Barta bounds for the 5gπ level of SiF²²⁺ at R = 1.2

An electron in ℝ³ has H = −½Δ − 14/r_A − 9/r_B in atomic units, with A and B fixed 1.2 apart. With ξ = (r_A+r_B)/1.2 and η = (r_B−r_A)/1.2, 5gπ is ρe^(iφ)f(ξ)g(η), in cylindrical ρ and φ, where f has no node and g has 3 nodes. We enclose its energy E without any integral.

Bounds are rounded outwards (lower ones down, upper ones up). Gaps come from the printed bounds.

For E = −(25/18)p², 2r_Ar_B(H−E) acts on fg as the sum of
X = −(ξ²−1)∂² − 4ξ∂ + p²(ξ²−1) − 27.6ξ and Y = −(1−η²)∂² + 4η∂ + p²(1−η²) − 6η.
X's lowest eigenvalue α and Y's fourth β grow with p and cancel at 5gπ, so α + β ≥ 0 at some p proves E ≥ −(25/18)p². Barta's inequality, applied between the nodes, keeps them within the ranges of Xf/f and Yg/g for trial functions with the right numbers of nodes. These ratios have poles unless Xf and Yg vanish at the nodes.

From below, take p = 3.6, t = (ξ−1)/(ξ+1) in [0,1), and f = (ξ+1)^(1.84) e^(−3.6ξ). Then Xf/f has the term (7.2×3.84 − 27.6)ξ ≥ 0.048, and the rest is −16.928 − 5.226t, which runs from −16.928 at t = 0 to −22.154 at 1. Adding the ξ term's 0.048, α ≥ −22.11.
Put g = (η+0.64)(η−0.17)(η−0.77)exp(∫v dη) with v = ℓ + (η+0.64)(η−0.17)(η−0.77)(−0.1), where ℓ ≈ 0.587 + 1.175η − 0.143η² has the least degree that makes Yg vanish at −0.64, 0.17 and 0.77. Then Yg/g = 12.96 − 6η − 12.96η² − (1−η²)(1.557 + 1.188η + 1.064η² − 0.391η³ − 0.232η⁴ + 0.023η⁵ + 0.01η⁶) + 4η(0.578 + 1.223η − 0.113η² − 0.1η³) − (−13.659 − 4.666η − 7.661η² + 0.737η³ + 0.6η⁴), the last bracket coming from differentiating the factor (η+0.64)(η−0.17)(η−0.77). That is
25.062 − 0.209η + 0.084η² + 0.392η³ + 0.296η⁴ − 0.414η⁵ − 0.242η⁶ + 0.023η⁷ + 0.01η⁸,
whose turning and end values are 25.418 at η = −1, 25.018 at 0.34, 25.077 at 0.81 and 25.001 at 1. So β ≥ 25.00, α + β ≥ 2.89, and E ≥ −(25/18)(3.6)² ≥ −18.0. Here and below, coefficients are shown rounded, but each step and value uses the exact ones.

From above, take p = 2.7, and f = (ξ+1)^(3.11) e^(−2.7ξ). Then Xf/f has the term (5.4×5.11 − 27.6)ξ ≤ −0.006, and the rest is −23.014 − 12.782t, which runs from −23.014 at t = 0 to −35.796 at 1. Adding the ξ term's −0.006, α ≤ −23.02.
Put g = (η+0.6)(η−0.16)(η−0.75)exp(∫v dη) with v ≈ 0.612 + 0.624η − 0.154η², which makes Yg vanish at −0.6, 0.16 and 0.75. Then Yg/g = 7.29 − 6η − 7.29η² − (1−η²)(0.998 + 0.455η + 0.201η² − 0.193η³ + 0.024η⁴) + 4η(0.612 + 0.624η − 0.154η²) − (−15.849 − 4.690η − 3.649η² + 0.926η³)
= 22.140 + 0.682η − 0.346η² − 0.896η³ + 0.177η⁴ − 0.193η⁵ + 0.024η⁶,
whose turning and end values are 22.402 at η = −1, 21.836 at −0.56, 22.303 at 0.40 and 21.588 at 1. So β ≤ 22.41, α + β ≤ −0.61, and E ≤ −(25/18)(2.7)² ≤ −10.1.

At p = 3.6, β's floor 25.00 becomes 23.02 with the node −0.64 at −0.69, 20.37 with the node −0.64 at −0.59, 22.58 with the node 0.17 at 0.12, 22.64 with the node 0.17 at 0.22, 14.55 with the node 0.77 at 0.72, 19.25 with the node 0.77 at 0.82 and 24.96 without the coefficient −0.1. Without (ξ+1)^(1.84), Xf/f would fall like −13.2ξ and give no bound.

Tuning p, the nodes and the polynomials in the two exponents, of the listed degrees in t and η, gives these bounds on E. It starts from a fit to the finite-difference results below. The slack is how far the floors lie under α and β at the true p.
degrees | lower | upper | gap/(−E) | slack under α, β | time
0, 3 | −16.2 | −10.7 | 44% | 8, 0.06 | 60 ms
0, 4 | −16.1 | −10.8 | 43% | 8, 0.01 | 80 ms
1, 5 | −12.40 | −11.93 | 3.8% | 0.06, 0.002 | 90 ms
1, 6 | −12.40 | −11.93 | 3.8% | 0.06, 0.0005 | 0.1 s
2, 7 | −12.372 | −12.353 | 0.15% | 0.02, 2×10⁻⁵ | 0.1 s
3, 9 | −12.3600 | −12.3577 | 0.019% | 0.0005, <10⁻⁶ | 0.1 s
4, 11 | −12.35971 | −12.35955 | 0.0013% | 0.0002, <10⁻⁶ | 0.2 s

Finite differences, uncertified, give E ≈ −12.3596 and α = −β ≈ −22.91, with g vanishing at η ≈ −0.609, 0.163 and 0.758.